Closed-form bounds for a ring of 16 sites in the Hubbard model

The 16 sites have one orbital each, and the 16 bonds are 1–2–…–16 and 1–16. The Hamiltonian is H = −t Σ hᵢⱼ + U Σ nᵢ↑nᵢ↓, where hᵢⱼ = Σσ (c†ᵢσ cⱼσ + h.c.) hops along a bond. Here t = 1 and U = 4, so energies are in units of t.

We bracket E₀, the lowest energy of this finite lattice model with 16 electrons, from the bond graph and its spectrum. Working figures are rounded, while bounds come from interval arithmetic.

Bounds are rounded outwards (lower ones down, upper ones up), and working figures to the nearest. Gaps and percentages come from the printed bounds, and a percentage after “at least” is rounded down.

The graph is bipartite, with the eight sites 1, 3, 5, 7, 9, 11, 13 and 15 on one sublattice and eight on the other, so by Lieb's theorem the ground state has spin 0. Its adjacency matrix A has two zero eigenvalues, and the others are ±x, where y = x² solves y⁷ − 16y⁶ + 104y⁵ − 352y⁴ + 660y³ − 672y² + 336y − 64 = 0. So x = 2, 1.8478 (twice), 1.4142 (twice) and 0.7654 (twice). Dropping the repulsion gives E₀ ≥ −2Σx ≥ −20.110.

At half filling the repulsion equals 2Σ(nᵢ − 1)². Give each site all of its repulsion and half of each hop. Its d neighbours act as one orbital with hopping √d/2, so that star's lowest energy is 1 − √(1 + d). With 16 of degree 2, E₀ ≥ −16×0.7321 = −11.7136.

Langer and Mattis's bound splits H − 16 by spin, into two copies of Tσ + Σsᵢ(nᵢσ − ½), where Tσ is one spin's hopping and sᵢ = 2nᵢ,−σ − 1 = ±1 is conserved. With s the diagonal matrix of those signs, each is at least −½tr√(A² + 1 − (As + sA)). Changing sign on one sublattice reverses only the last term, so by concavity it can be dropped:
E₀ ≥ 16 − tr√(A² + 1) ≈ 16 − 2(2.2361 + 2×2.1010 + 2×1.7320 + 2×1.2593) − 2×1 = −10.8414, and the certified bound is E₀ ≥ −10.842.

For upper bounds, let the two spins fill the negative levels of −A with opposite staggered potentials ±Δ. At Δ = 1.5, with ω = √(x² + Δ²), each eigenvalue ±x contributes −x²/ω to the hopping energy and Δ/ω to the total staggered moment.

x | eigenvalues | ω | x²/ω | Δ/ω
2.0000 | 2 | 2.5000 | 1.6000 | 0.6000
1.8478 | 4 | 2.3800 | 1.4346 | 0.6303
1.4142 | 4 | 2.0615 | 0.9701 | 0.7276
0.7654 | 4 | 1.6840 | 0.3479 | 0.8907
0.0000 | 2 | 1.5000 | 0.0000 | 1.0000

The hopping energy is −14.2104, and the moment per site is m = 0.76215. Each site's double occupancy is (1 − mᵢ²)/4, and uneven moments only lower the total, so this spin-density wave's repulsion is at most 16(1 − m²) ≈ 6.7060, and E₀ ≤ −7.504.

A product of singlets puts the two-electron ground state on 1–16, 2–3, 4–5, 6–7, 8–9, 10–11, 12–13 and 14–15 (2 − √8 = −0.8284 each). The other eight bonds average to zero, so E₀ ≤ −6.627.

With the spin-density wave, −10.842 ≤ E₀ ≤ −7.504, a gap of 44% of that state's binding energy from separate sites. A matrix-product state of bond dimension 200 reaches −9.212, so at least 51% of that gap is on the upper side. Redoing the closed-form constructions at other U gives:

U | E₀ ≥ | ≤ spin-density wave | ≤ product of singlets | gap to the best of these
0.5 | −18.447 | −18.146 | −14.124 | 1.7%
1 | −16.955 | −16.205 | −12.492 | 4.6%
2 | −14.437 | −12.496 | −9.888 | 16%
8 | −6.913 | −3.937 | −3.777 | 76%
16 | −3.830 | −1.992 | −1.969 | 92%